Replacing the long-range repulsion in an eight-dot piece of the triangular lattice by a short-range lower bound

The dots, with one orbital each, lie on a triangular grid:

 1   2   3
   4   5
 6   7   8

The 13 nearest-neighbour bonds are 1–2–3, 4–5, 6–7–8, 1–4, 2–4, 2–5, 3–5, 4–6, 4–7, 5–7 and 5–8. The Hamiltonian is H = −t Σ hᵢⱼ + U Σ nᵢ↑nᵢ↓ + Σ Vᵢⱼnᵢnⱼ, where hᵢⱼ = Σσ (c†ᵢσ cⱼσ + h.c.) hops along a bond. Here t = 1 and U = 6, so energies are in units of t. The last sum has each pair of dots once. At r spacings apart, Vᵢⱼ is 2/r rounded to 0.01.

E₀ is the lowest energy of this finite extended Hubbard model with eight electrons. How much of the repulsion can a short-range model keep, while staying below it as an operator?

Bounds are rounded outwards (lower ones down, upper ones up), and the uniform repulsion W is rounded down. Errors come from the printed numbers.

Up to one-body terms the repulsion is ½Σᵢⱼ Vᵢⱼnᵢnⱼ, with Vᵢᵢ = U. Its rows for inequivalent dots are:
dot 1: 6.00, 2.00, 1.00, 2.00, 1.15, 1.15, 1.00, 0.76
dot 2: 2.00, 6.00, 2.00, 2.00, 2.00, 1.00, 1.15, 1.00
dot 4: 2.00, 2.00, 1.15, 6.00, 2.00, 2.00, 2.00, 1.15

Put xᵢ = nᵢ − ρᵢ, with ρ = (1.31, 0.79, 1.31, 0.59, 0.59, 1.31, 0.79, 1.31) rounded from the symmetry-averaged density of H's numerical ground state, so that Σxᵢ = 0; all eigenvalues below are on such neutral vectors. If V − W is positive semidefinite on them, dropping ½x·(V − W)x can only lower the energy. This is Onsager's argument, and it leaves the repulsion W and a one-body potential. The simpler model's ground state, tried in the full H, also gives an upper bound. A uniform on-site W can be as large as V's least eigenvalue, 3.306, whose charge pattern is (0.25, 0.00, −0.25, −0.61, 0.61, 0.25, 0.00, −0.25). With W = 3.3, the dropped term's mean in H's numerical ground state is spread over V's eigenvectors as follows.

eigenvalue v | ⟨x²⟩ along it | ½(v − 3.3)⟨x²⟩
3.306 | 0.4612 | 0.001
3.510 | 0.4603 | 0.048
3.551 | 0.4748 | 0.060
4.157 | 0.4270 | 0.183
4.610 | 0.3208 | 0.210
6.084 | 0.2147 | 0.299
6.389 | 0.1636 | 0.253

A small semidefinite program then chooses, for each of two ranges, a W that is positive semidefinite on neutral vectors and makes that mean nearly least, and V − W ⪰ 0 is checked exactly after rounding. The table has one entry of each symmetry class where some W isn't 0.

dot or pair | V | W on-site | W up to one bond
1 | 6.00 | 3.72 | 4.60
2 | 6.00 | 3.37 | 4.69
4 | 6.00 | 3.12 | 4.52
1–2 | 2.00 | 0 | 0.81
1–4 | 2.00 | 0 | 0.66
2–4 | 2.00 | 0 | 0.70
4–5 | 2.00 | 0 | 0.62

Each interacting model's energy is certified by Cholesky factorization in every spin sector, in about 2.9 s. The best determinant found, which breaks spin symmetry with |n↑ − n↓| up to 0.44, gives 35.009, which is 1.024 above the last row's upper bound. Errors are measured from that bound, as shares of this correlation energy.

W | largest eigenvalue of V − W | dropped term's mean in H's state | Σ⟨nᵢ↑nᵢ↓⟩ in the simpler model | E₀ ≥ | E₀ ≤ | lower bound's error
none (Hartree) | 6.39 | 5.216 | 2.10 | 27.672 | 35.830 | 617%
uniform on-site | 3.09 | 1.054 | 1.73 | 32.867 | 34.057 | 109%
on-site | 2.84 | 0.853 | 1.70 | 33.084 | 34.038 | 88%
up to one bond | 0.88 | 0.203 | 1.68 | 33.777 | 33.990 | 20%
all of V | 0.00 | 0.000 | 1.66 | 33.984 | 33.985 | –

Cutting V off in the fluctuations x, while keeping the one-body potential, isn't safe. Taking U alone or U and the bonds' Vᵢⱼ as W leaves least eigenvalues of −2.69 and −2.45 in V − W, and gives energies of about 36.131 and 34.095, both above E₀.